The 3sσ level of LiHe⁴⁺ at R = 5 bohr

An electron in ℝ³ has H = −½Δ − 3/r_A − 2/r_B in atomic units, with A and B fixed 5 apart. In ξ = (r_A+r_B)/5 and η = (r_B−r_A)/5, 3sσ has axial angular momentum m = 0, 2 nodes in ξ and no node in η. We enclose the 3sσ eigenvalue E.

Bounds are rounded outwards (lower ones down, upper ones up). Gaps and percentages come from the printed numbers, unless stated otherwise.

At R = 0 the level is the 3s state of charge 5, at −25/18. At large R, 3sσ becomes A's n = 3 parabolic state with n₁ = 2, n₂ = 0, at −1/2.

With E = −(2/25)p², 2r_Ar_B(H−E) splits into
X = −∂(ξ²−1)∂ + p²(ξ²−1) − 25ξ on ξ > 1 and Y = −∂(1−η²)∂ + p²(1−η²) − 5η on |η| < 1.
Let α be X's third eigenvalue, and β Y's lowest. Both grow with p, and they cancel at the p of 3sσ. So any p and λ with α ≥ λ ≥ −β prove E ≥ −(2/25)p², and the reverse inequalities prove the reverse.

For a lower bound take p = 3.08 and λ = −0.9, and put ν = 25/2p = 625/154 and x = 6.16(ξ−1). Expand in Laguerre functions, f = e^(−x/2) Σ cₖLₖ(x). X is the diagonal 12.32(k+1/2) − ν(ν−1) − 25, plus D†D with D = x d/dx + x/2 − 471/154. D†D is a sum of squares that link neighbouring k. Dropping the squares that reach k ≥ 4 can only lower X + 0.9. It leaves a diagonal tail ≥ 18.9 and this form, exact in the proof and rounded here:
−30.35c₀² − 18.03c₁² − 5.713c₂² + 6.607c₃² + (3.058c₀ + c₁)² + (2.058c₁ + 2c₂)² + (1.058c₂ + 3c₃)².
Gaussian elimination, here and below on the exact form, gives the pivots −21.0 (c₀), −12.3 (c₁), 0.780 (c₂), 2.68 (c₃). Each negative one counts an eigenvalue under λ, and with 2 negative pivots, α ≥ −0.9.

On series Σ (2l+1)uₗPₗ(η) of Legendre polynomials, Y − 0.9 has the form Σ [(2l+1)(l²+l−5.9)uₗ² + 5(l+1)(uₗ−uₗ₊₁)² + 9.4864(l+1)(l+2)(uₗ−uₗ₊₂)²/(2l+3)]. Dropping the squares that reach l ≥ 6 leaves a tail ≥ 36.1 and this symmetric 6×6 band matrix:
l | diagonal | to l+1 | to l+2 | pivot
0 | 5.424 | −5 | −6.324 | 5.42
1 | 14.68 | −10 | −11.38 | 10.1
2 | 48.09 | −15 | −16.26 | 15.8
3 | 110.2 | −20 | −21.08 | 29.0
4 | 188.2 | −25 | – | 71.9
5 | 311.2 | – | – | 239
With no negative pivot, β ≥ 0.9 and E ≥ −(2/25)(3.08)² ≥ −0.7590.

For an upper bound keep every square, but set the coefficients with k ≥ 4 or l ≥ 6 to zero, which can only raise α and β. At p = 3.06, λ = −1 and ν = 625/153, X + 1 gives
−30.48c₀² − 18.24c₁² − 6.002c₂² + 6.238c₃² + (3.085c₀ + c₁)² + (2.085c₁ + 2c₂)² + (1.085c₂ + 3c₃)² + (0.08497c₃)²,
with pivots −21.0 (c₀), −12.4 (c₁), 0.573 (c₂), −3.25 (c₃), so α < −1. Y − 1 gives Σ [(2l+1)(l²+l−6)uₗ² + 5(l+1)(uₗ−uₗ₊₁)² + 9.3636(l+1)(l+2)(uₗ−uₗ₊₂)²/(2l+3)], which is about −1.5 at (u₀, u₁, u₂, u₃, u₄, u₅) = (17, 11, 6, 2, 1, 0). So β < 1 and E < −0.7490.

Keeping N Laguerre and L Legendre terms, and tuning p, gives these bounds on E. The spreads are the distances between the two bounds on α, and on β, at the true p.
N | L | α spread | β spread | lower | upper | gap/(−E) | time
0 | 0 | – | – | −1.14 | none | – | 6 ms
4 | 2 | 0.0002 | 7 | −0.906 | −0.699 | 27% | 7 ms
4 | 4 | 0.0002 | 1 | −0.780 | −0.751 | 3.8% | 6 ms
4 | 6 | 0.0002 | 0.02 | −0.75423 | −0.75378 | 0.060% | 7 ms
4 | 8 | 0.0002 | 6×10⁻⁵ | −0.7538188 | −0.7538116 | 0.00096% | 7 ms
5 | 10 | 2×10⁻⁶ | 8×10⁻⁸ | −0.753814239 | −0.753814176 | 8.4×10⁻⁶% | 7 ms
The first row, with no squares, solves 10p + 12.5/p − 156.25/p² = 30. With long cuts but one whole group of squares omitted, the bound is −0.905 without D†D (20% too low), −0.862 without p²(1−η²) (14% too low) and −0.785 without 5(1−η) (4.1% too low).

Uncertified, the eigenfunctions of X and Y for 3sσ have ⟨ξ⟩ = 1.778, ⟨ξ²⟩ = 3.619, ⟨η⟩ = 0.831 and ⟨η²⟩ = 0.719. So ⟨1/r_A⟩ = (2/5)(1.778 + 0.831)/(3.619 − 0.719) = 0.360, ⟨1/r_B⟩ = (2/5)(1.778 − 0.831)/(3.619 − 0.719) = 0.131. Their unrounded values give ⟨−½Δ⟩ = 0.587 and, by the virial theorem, dE/dR = 0.033.

Changing B's charge at R = 5, cuts that reach a gap of 0.01% before rounding give:
Z_B | p | N | L | E
0 | 2.5 | 3 | 7 | [−0.50004, −0.49999]
0.5 | 2.7 | 5 | 7 | [−0.56214, −0.56209]
1 | 2.8 | 5 | 7 | [−0.62514, −0.62509]
1.5 | 2.9 | 4 | 7 | [−0.68904, −0.68898]
2 | 3.1 | 4 | 7 | [−0.75385, −0.75381]
2.5 | 3.2 | 5 | 7 | [−0.81969, −0.81965]
3 | 3.3 | 5 | 4 | [−0.89062, −0.89061]